Closed-form bounds for a benzenoid C₃₄H₂₀ hydrocarbon of eight rings in the Hubbard model

The molecule is C₃₄H₂₀, with the SMILES c1ccc2c(c1)c1ccccc1c1cc3cc4c5ccccc5c5ccccc5c4cc3cc21. Its 34 carbons, numbered in that order, have one π orbital each, and the 41 bonds are 1–2–3–4–5–6, 7–8–…–34, 1–6, 4–34, 5–7, 7–12, 13–34, 15–32, 17–30, 18–23 and 24–29. The Hamiltonian is H = −t Σ hᵢⱼ + U Σ nᵢ↑nᵢ↓, where hᵢⱼ = Σσ (c†ᵢσ cⱼσ + h.c.) hops along a bond. Here t = 1 and U = 2, so energies are in units of t.

We bracket E₀, the lowest energy of this finite lattice model with 34 π electrons, from the bond graph and its spectrum. Working figures are rounded, while bounds come from interval arithmetic.

Bounds are rounded outwards (lower ones down, upper ones up), and working figures to the nearest. Gaps and percentages come from the printed bounds.

The graph is bipartite, with the 17 atoms 1, 3, 5, 8, 10, 12, 14, 16, 18, 20, 22, 24, 26, 28, 30, 32 and 34 on one sublattice and 17 on the other, so by Lieb's theorem the ground state has spin 0. Its adjacency matrix A has no zero eigenvalues, and the eigenvalues are ±x, where y = x² solves y¹⁷ − 41y¹⁶ + 758y¹⁵ − … − 3136 = 0. So x = 2.5970, 2.5005, 2.1635, 1.9763, 1.9656, 1.7703, 1.4142 (twice), 1.3123, 1.3010, 1.2243, 1, 0.8367, 0.8051, 0.7400, 0.6548 and 0.4247. Dropping the repulsion gives E₀ ≥ −2Σx ≥ −48.202.

Langer and Mattis's bound splits H − 17 by spin, into two copies of Tσ + 0.5Σsᵢ(nᵢσ − ½), where Tσ is one spin's hopping and sᵢ = 2nᵢ,−σ − 1 = ±1 is conserved. With s the diagonal matrix of those signs, each is at least −½tr√(A² + 0.25 − 0.5(As + sA)). Changing sign on one sublattice reverses only the last term, so by concavity it can be dropped:
E₀ ≥ 17 − tr√(A² + 0.25) ≈ 17 − 2(2.6447 + 2.5500 + 2.2205 + 2.0386 + 2.0282 + 1.8396 + 2×1.5000 + 1.4043 + 1.3938 + 1.3225 + 1.1180 + 0.9747 + 0.9477 + 0.8931 + 0.8239 + 0.6560) = −34.7112, and the certified bound is E₀ ≥ −34.712.

Counting closed walks avoids the eigenvalues. From tr A² = 82, Jensen's inequality gives E₀ ≥ 17 − 34√(41/17 + 0.25) ≥ −38.471. The graph has 41 bonds, 62 two-bond paths, 96 three-bond paths, 14 three-armed stars and eight 6-cycles, so tr A⁴ = 2×41 + 4×62 = 330 and tr A⁶ = 2×41 + 12×62 + 6×96 + 12×14 + 12×8 = 1666. The Gauss rule with these moments of y = x² has nodes at the roots of 281y² − 1849y + 1732, 1.13119 and 5.44889, with weights 23.91600 and 10.08400. It can only overestimate √(y + 0.25), whose fourth derivative is negative, so E₀ ≥ −35.180, which recovers 88% of the 3.759 that Jensen lost.

From above, the free determinant has double occupancy 1/4 on each atom, so E₀ ≤ 17 − 2Σx ≤ −31.201.

The free determinant Φ can also be mixed with Σ(nᵢ↑ − ½)(nᵢ↓ − ½)Φ. Φ's bond orders pᵢⱼ = (sign A)ᵢⱼ are 0.640 (1–2), 0.686 (1–6), 0.686 (2–3), 0.607 (3–4), 0.564 (4–5), 0.421 (4–34), 0.607 (5–6), 0.419 (5–7), 0.661 (13–14), 0.508 (13–34), 0.569 (14–15) and 0.486 (15–32) up to symmetry. Before rounding, they have Σp⁴ = 5.6436 over all pairs and Σp³ = 8.8495 over bonds. By Wick's theorem the new state has norm² v = (34 + 2×5.6436)/16 = 2.8305, and lies (48.2010 + 2×8.8495)/(4v) = 5.8205 above Φ. This two-state mixture has about −31.2010 + 2.91025 − √(2.91025² + 4v), and gives E₀ ≤ −32.739.

With the two-state mixture, −34.712 ≤ E₀ ≤ −32.739, a gap of 6.0% of that state's binding energy from separate atoms. The ground state is also a trial state at any other U′, with energy E₀ + (U′ − 2)D, where D = Σ⟨nᵢ↑nᵢ↓⟩. Langer and Mattis's bound is −44.189 at U′ = 0.5 and −26.353 at U′ = 4, so (−26.353 + 32.739)/2 ≤ D ≤ (−32.739 + 44.189)/1.5. The mean double occupancy D/34 therefore lies between 0.093 and 0.225.